Bounds on the spin states of a dimer of σ-, π- and δ-bonded ions with 12 electrons

The cluster has eight orbitals and 12 electrons, with model parameters in eV:
- ions A and B: orbitals σ, π, π′ and δ at ε = 0; U = 5, J = 0.8
Each atom has Σ εᵢnᵢ + U Σ nᵢ↑nᵢ↓, plus Kanamori's (U − 5J/2)nᵢnⱼ − 2J Sᵢ·Sⱼ + J(c†ᵢ↑c†ᵢ↓cⱼ↓cⱼ↑ + h.c.) for each pair of its orbitals. The hopping −t Σσ (c†ᵢσ cⱼσ + h.c.) has t = 1.2 for A(σ)–B(σ); t = 0.6 for A(π)–B(π) and A(π′)–B(π′); t = 0.15 for A(δ)–B(δ).

E(S) is this finite model's lowest energy with total spin S, measured from 97.2 eV, the rounded minimum without hopping. Which spin is lowest, and how much of the Hilbert space does a proof need?

Bounds are rounded outwards (lower ones down, upper ones up, after a tiny safety margin that can shift even round values). Differences and percentages come from the printed numbers.

Write n(s) for an atom with n electrons and spin s. The atomic multiplets used below are
- A and B: 4(2) at 15.6; 4(1) at 18.8 and 20.4; 4(0) at 20.4, 22 and 25.2; 5(3/2) at 30.8; 5(1/2) at 33.2 and 35.6; 6(1) at 48.6; 6(0) at 50.2 and 53.4; 7(1/2) at 69; 8(0) at 92

Sort the states of spin S into classes by the multiplet on each atom, merging classes that differ by a symmetry of the bond pattern. If a state's parts have lengths xₖ, then ⟨H⟩ ≥ Σ fₖxₖ² − 2Σ τₖₗxₖxₗ, where fₖ is class k's atomic energy and τₖₗ, for l < k, is the norm of the hopping between two classes. So this comparison matrix's lowest eigenvalue bounds E(S) from below. H also conserves the parity of the electron count in each of {A(σ), B(σ)}, {A(π), B(π)}, {A(π′), B(π′)} and {A(δ), B(δ)}, so each parity sector can have its own matrix, and E(S) is at least the least of their bounds. Numerically a lowest state lies in (even, even, even, even) for S = 0, (even, odd, odd, even) for S = 1 and (odd, odd, odd, odd) for S = 2. There the matrix has nine classes for S = 0, eight classes for S = 1 and three classes for S = 2.

class | A B | f | τ to earlier rows, S = 0 | τ to earlier rows, S = 1 | τ to earlier rows, S = 2 | x² at the bound, S = 2 | true weight
1 | 6(1) 6(1) | 0 | – | – | – | 0.733 | 0.741
2 | 6(1) 6(0) | 1.6 | no such state | – | no such state | – | –
3 | 7(1/2) 5(3/2) | 2.6 | no such state | 0.693 to 1, 1.39 to 2 | 2.25 to 1 | 0.263 | 0.257
4 | 6(0) 6(0) | 3.2 | – | no such state | no such state | – | –
5 | 6(1) 6(0) | 4.8 | no such state | 0.698 to 3 | no such state | – | –
6 | 7(1/2) 5(1/2) | 5 | 1.99 to 1, 1.94 to 4 | 1.63 to 1, 1.80 to 2, 0.603 to 5 | no such state | – | –
7 | 6(0) 6(0) | 6.4 | 1.00 to 6 | no such state | no such state | – | –
8 | 7(1/2) 5(1/2) | 7.4 | 1.67 to 1, 1.28 to 4, 1.75 to 7 | 0.987 to 1, 1.21 to 2, 0.980 to 5 | no such state | – | –
9 | 6(0) 6(0) | 9.6 | 1.28 to 8 | no such state | no such state | – | –
10 | 8(0) 4(2) | 10.4 | no such state | no such state | 1.48 to 3 | 0.004 | 0.002
11 | 8(0) 4(1) | 13.6 | no such state | 0.987 to 3, 1.10 to 6 | no such state | – | –
12 | 8(0) 4(0) | 15.2 | 1.48 to 6 | no such state | no such state | – | –
13 | 8(0) 4(1) | 15.2 | no such state | 0.987 to 3, 0.853 to 6, 0.693 to 8 | no such state | – | –
14 | 8(0) 4(0) | 16.8 | 1.42 to 6, 1.24 to 8 | no such state | no such state | – | –
15 | 8(0) 4(0) | 20 | 1.48 to 8 | no such state | no such state | – | –

With their entries unrounded, the matrices' lowest eigenvalues are at least −1.3160, −1.2765 and −1.3490. Next, keep all states below a cut in f. Alone they give an upper bound. Keeping their coupling to the rest, whose own block is replaced by floors from its comparison matrix, gives a lower bound. For S = 2 the cuts keep 36, 68, 68, 68 and 70 of 70 states. The last row is a verified diagonalization, and the others took 1 s in all.

method | E(0) | E(1) | E(2)
classes by charge alone | ≥ −1.555 | ≥ −2.170 | ≥ −1.349
classes by multiplet | ≥ −1.316 | ≥ −1.753 | ≥ −1.349
classes by multiplet and parity | ≥ −1.316 | ≥ −1.277 | ≥ −1.349
cut at 1 eV | [−1.316, 0.001] | [−1.277, 0.001] | [−1.349, 0.001]
cut at 3 eV | [−1.316, 0.001] | [−1.122, −0.593] | [−1.328, −1.301]
cut at 6 eV | [−1.112, −0.799] | [−1.084, −0.877] | [−1.328, −1.301]
cut at 10 eV | [−1.008, −0.983] | [−1.084, −1.037] | [−1.328, −1.301]
cut at 16 eV | [−1.008, −0.996] | [−1.084, −1.083] | [−1.328, −1.327]
all states | [−1.0074, −1.0073] | [−1.0838, −1.0837] | [−1.3278, −1.3277]

For S = 2 the multiplet bound in the sector shown misses the last row's upper end by 0.0213 eV, or 1.6% of |E(2)|, which measures the gain from hopping. Making the true state's couplings between classes all negative changes nothing, so the slack comes from its parts not attaining the norms and floors. The ground state is a quintet, and the triplet is 243.9 to 244.1 meV higher. Given its upper bound, the rows down to classes by multiplet and parity already exclude the other spins shown. Successive intervals from S = 0 are in the ratio 1 : 3.19, where a Heisenberg coupling gives 1 : 2 and pure double exchange gives equal ones.

With every hopping scaled, the bound by multiplet and parity and a numerical eigenvector give these brackets.

factor | E(0) | E(1) | E(2) | width/|E(2)|
0.25 | [−0.075, −0.061] | [−0.069, −0.048] | [−0.11732, −0.11707] | 0.21%
0.5 | [−0.308, −0.250] | [−0.289, −0.219] | [−0.4265, −0.4236] | 0.68%
1.5 | [−2.918, −2.177] | [−2.821, −2.437] | [−2.448, −2.392] | 2.3%
2 | [−4.832, −3.588] | [−4.552, −3.973] | [−3.625, −3.524] | 2.9%